A one-dimensional cluster ABC with contact forces

The real line holds one particle A of mass 1, one particle B of mass 1 and one particle C of mass 1. H = Σpᵢ²/2mᵢ + Σgᵢⱼδ(xᵢ − xⱼ) over three pairs (ħ = 1), where g(AB) = −3, g(AC) = −4 and g(BC) = −2. Is ABC stable, and where is the bottom E of its spectrum?

Decimal bounds, including those on the margin of stability, are rounded outwards (lower ones down, upper ones up). Percentages come from the printed bounds.

A pair of reduced mass μ has the cusp exp(−κ|x|), with κ = −μg: κ(AB) = 3 × 1/2 = 3/2, κ(AC) = 4 × 1/2 = 2 and κ(BC) = 2 × 1/2 = 1. So AB is bound at −½ × 3/2 × 3 = −9/4, AC is bound at −½ × 2 × 4 = −4 and BC is bound at −½ × 1 × 2 = −1.

Hall–Post: the internal kinetic energy is the sum of the pairs' relative ones with weights (mᵢ + mⱼ)/3, and each weight divides that pair's energy. That gives E ≥ −(9/4)/(2/3) − 4/(2/3) − 1/(2/3) = −87/8 = −10.8750.

Barta: E is at least the least Hψ/ψ of any positive ψ. The product ψ of the three cusps cancels every δ, and decays in each gap at the rate a = Σκ of the pairs spanning it. With vᵢ = −∂ᵢ ln ψ/mᵢ, the three orderings up to reflection have
ordering | a | v | Hψ/ψ = −Σ½mv² | probability
ABC | 7/2, 3 | −7/2, 1/2, 3 | −49/8 − 1/8 − 9/2 = −43/4 | 5/18
ACB | 7/2, 5/2 | −7/2, 1, 5/2 | −49/8 − 1/2 − 25/8 = −39/4 | 1/3
BAC | 5/2, 3 | −5/2, −1/2, 3 | −25/8 − 1/8 − 9/2 = −31/4 | 7/18
The least value, in ABC, proves E ≥ −43/4 = −10.7500. The probabilities go as 1/Πa, and averaging gives E ≤ −37/4 = −9.2500.

The v need not be a gradient. Squaring ∂ᵢ + mᵢvᵢ proves E ≥ −max Σ½mv² whenever the separation speeds of two neighbours, before and after their exchange, add up to at least −2g: 6 for AB, 8 for AC and 4 for BC. The optimum rounds to this, with v reversed and negated in mirror images.
ordering | v | Σ½mv²
ABC | −3.24, 0.44, 2.81 | 9.29365
ACB | −3.39, 0.88, 2.51 | 9.2833
BAC | −2.79, −0.47, 3.26 | 9.3163
In BAC, for instance, BA has 2.32 + 3.68 = 6 with ABC and AC has 3.73 + 4.27 = 8 with BCA. Hence E ≥ −9.3163.

For an upper bound, let the rate in a gap depend freely on the two groups that it separates: a = 3.4 for A–BC, 2.6 for B–AC and 3 for C–AB.
ordering | probability | v | Σ½mv² | contacts Σga
ABC | 0.2889 | −3.4, 0.4, 3 | 10.36 | −10.2 − 6 = −16.2
ACB | 0.3333 | −3.4, 0.8, 2.6 | 9.480 | −13.6 − 5.2 = −18.8
BAC | 0.3778 | −2.6, −0.4, 3 | 7.960 | −7.8 − 12 = −19.8
The unrounded entries give E ≤ −9.2666, and sums of 3, 8 and 24 such functions give −9.2723, −9.2781 and −9.2789 (0.34 s).

Against E ≤ −9.2789, relative gaps are 17% for Hall–Post, 16% for Barta and 0.21% for the unrounded v, whose bound is −9.2982 (5 ms). Uncertified, the optimum's multipliers (and the trial state) give probability 0.355 (0.368) to BAC, 0.340 (0.338) to ACB and 0.305 (0.294) to ABC, while ⟨δ⟩ is 1.98 (1.96) for AB, 2.31 (2.30) for AC and 1.71 (1.74) for BC.

Thresholds are −4 for B + AC, −9/4 for C + AB and −1 for A + BC. So ABC is stable, by at least 5.2789 and at most 5.2982, against B + AC.